Choosing moments to bound the energy of a ring of 7 sites in the Hubbard model

The seven sites have one orbital each, and the seven bonds are 1–2–…–7 and 1–7. The Hamiltonian is H = −t Σ hᵢⱼ + U Σ nᵢ↑nᵢ↓, where hᵢⱼ = Σσ (c†ᵢσ cⱼσ + h.c.) hops along a bond. Here t = 1 and U = 8, so energies are in units of t.

E₀ is the lowest energy of this finite lattice model with eight electrons. Which of 10 families of constraints raise a lower bound on it most cheaply?

Bounds are rounded outwards (lower ones down, upper ones up). Unless stated otherwise, gaps and percentages come from the printed numbers.

The one-electron levels are −2, −1.247 (twice), 0.445 (twice) and 1.802 (twice), so eight free electrons leave an open shell, with two in the two orbitals at 0.445, at a total of −8.10. With the interaction, the best determinant found, with Sᶻ = 1, gives E₀ ≤ 5.378, and a Lanczos vector of spin 1 over 1225 determinants gives E₀ ≤ 4.300. Their difference, 1.078, serves as the correlation energy.

A ground state makes the matrix ⟨A†B⟩ positive semidefinite for A, B in any list of operators, and has ⟨A†(Σnᵢ − 8)⟩ = 0, so the least ⟨H⟩ under these conditions is a lower bound. The first list has 1, cᵢσ, nᵢ, nᵢ↑nᵢ↓, cᵢ↑cᵢ↓, the spins Sᵢ and their adjoints. Averaging over spin rotations and the 14 permutations of the sites that preserve H leaves 20 unknown moments, and the bound is −0.098. No state has the optimal moments found. They make site 1 empty, single and double with probabilities p₀ = 0.000, p₁ = 0.857 and p₂ = 0.143, for which Cauchy–Schwarz limits √(⟨h₁₂⟩² + ⟨h₁₇⟩²) to √(8p₁)(√p₀ + √p₂) = 0.99, yet they have √(1.157² + 1.157²) = 1.64.

At site 1 the equations of motion are
  [c₁↑, H] = −c₂↑ − c₇↑ + 8n₁↓c₁↑,
  [n₁↓c₁↑, H] = 8n₁↓c₁↑ − (n₁↓c₂↑ − S⁻₁c₂↓ + c†₂↓c₁↑c₁↓) − (n₁↓c₇↑ − S⁻₁c₇↓ + c†₇↓c₁↑c₁↓).
They suggest some of these 10 candidates, each taken together with adjoints, spin-rotated images and i ↔ j:
- Hubbard operators: nᵢ↓cᵢ↑ on the 7 sites
- singlet pairs: cᵢ↑cⱼ↓ − cᵢ↓cⱼ↑ on the 7 bonds
- triplet pairs: cᵢ↑cⱼ↑ on the 7 bonds
- spin-dressed electrons: Sᶻᵢcⱼ↑ + S⁻ᵢcⱼ↓ on the 7 bonds
- charge-dressed electrons: nᵢcⱼ↑ on the 7 bonds
- spin-dressed Hubbard operators: Sᶻᵢ(nⱼ↓ − ½)cⱼ↑ + S⁻ᵢ(nⱼ↑ − ½)cⱼ↓ on the 7 bonds
- distant pair dressings: c†ₖ↓cᵢ↑cᵢ↓ on the 7 pairs i, k two bonds apart
- distant pairs: cᵢσ cₖσ′ on the 7 pairs i, k two bonds apart
- two-site density matrices: ρ ⪰ 0 on the 7 bonds
- stationarity conditions: ⟨[H, A†B]⟩ = 0, true of any eigenstate, for A and B of the form cᵢ↑ or nᵢ↓cᵢ↑

Each round tries every candidate left. The table gives the share of the remaining gap that it closes, and in brackets the moments that it adds. Of those that close at least 2% and a third of the round's largest share, the best per added moment is kept. A row ends when its family is kept. We stop after six rounds. Figures for sets whose bounds aren't printed use unrounded values.

candidate | round 1 | round 2 | round 3 | round 4 | round 5 | round 6
Hubbard operators | 70% (6) | 60% (4)
singlet pairs | 36% (7) | 31% (6) | 0% (6) | 0% (6) | 0% (6) | 0% (5)
triplet pairs | 0% (3) | 0% (3) | 0% (3) | 0% (3) | 0% (3) | 0% (2)
spin-dressed electrons | 0% (16) | 29% (14) | 32% (19)
charge-dressed electrons | 27% (16) | 2% (14) | 11% (19) | 11% (27) | 10% (36)
spin-dressed Hubbard operators | 0% (18) | 7% (16) | 8% (19) | 46% (25)
distant pair dressings | 0.1% (15) | 0% (15) | 0% (19) | 2% (28) | 3% (35) | 5% (44)
distant pairs | 0% (10) | 4% (10) | 1% (9) | 3% (9) | 2% (9) | 0.1% (9)
two-site density matrices | 47% (2)
stationarity conditions | 0% (3) | 0% (3) | 0% (3) | 0% (3) | 0% (3) | 0% (3)

round | added | moments | largest block | seconds for the kept set | E₀ ≥ | gap/correlation energy
1 | two-site density matrices | 22 | 8 | 0.05 | 1.976 | 216%
2 | Hubbard operators | 26 | 8 | 0.06 | 3.361 | 87%
3 | spin-dressed electrons | 45 | 15 | 0.06 | 3.662 | 59%
4 | spin-dressed Hubbard operators | 70 | 22 | 0.07 | 3.955 | 32%
5 | charge-dressed electrons | 106 | 29 | 0.2 | 3.988 | 29%
6 | distant pair dressings | 150 | 36 | 0.2 | 4.003 | 28%

The spin-dressed electrons work together with the two-site density matrices: they raise the bound by under 0.001 in round 1, but by 0.682 in round 2. Once the Hubbard operators are in, the gain from singlet pairs falls from 0.715 to under 0.001. Leaving one family out of the final set multiplies its gap by 1.29 (two-site density matrices), 3.9 (Hubbard operators), 2.5 (spin-dressed electrons), 1.82 (spin-dressed Hubbard operators), 1.12 (charge-dressed electrons) and 1.05 (distant pair dressings).

Here are some uncertified moments of the optima found, beside the symmetry-averaged trial state's. Some spin correlations are left out.

moment | round 1 | round 2 | round 6 | trial state
⟨n₁↑n₁↓⟩ | 0.180 | 0.177 | 0.172 | 0.170
⟨h₁₂⟩ | 1.157 | 0.933 | 0.804 | 0.743
⟨S₁·S₂⟩ | – | – | −0.317 | −0.236

The mean occupations per one-electron orbital, each rounded on its own, are:

level | round 1 | round 2 | round 6 | trial state
−2.000 | 2.000 | 1.702 | 1.718 | 1.669
−1.247 | 2.000 | 1.921 | 1.751 | 1.710
0.445 | 1.000 | 1.019 | 1.046 | 1.048
1.802 | 0.000 | 0.210 | 0.344 | 0.407

With the multipliers checked in interval arithmetic, the families kept give 4.003 ≤ E₀ ≤ 4.300. For other values of U, here is the bracket with the first list and Hubbard operators, and the share of it that one more family closes.

U | −8 | −2 | 1 | 2 | 4 | 16
E₀ ≤ | −34.267 | −13.522 | −6.044 | −4.172 | −0.926 | 13.110
E₀ ≥ | −34.833 | −14.000 | −6.381 | −4.801 | −1.960 | 11.699
singlet pairs | 0% | 0% | 0% | 0% | 0% | 0%
triplet pairs | 0% | 0% | 0% | 0% | 0% | 0%
spin-dressed electrons | 17% | 13% | 62% | 56% | 50% | 49%
charge-dressed electrons | 28% | 18% | 7% | 9% | 12% | 35%
spin-dressed Hubbard operators | 7% | 5% | 1% | 1% | 4% | 23%
distant pair dressings | 6% | 15% | 14% | 9% | 5% | 1%
distant pairs | 0% | 0% | 0% | 0% | 0% | 0%
two-site density matrices | 0% | 0% | 0% | 1% | 9% | 57%
stationarity conditions | 0% | 0% | 0% | 0% | 0% | 0%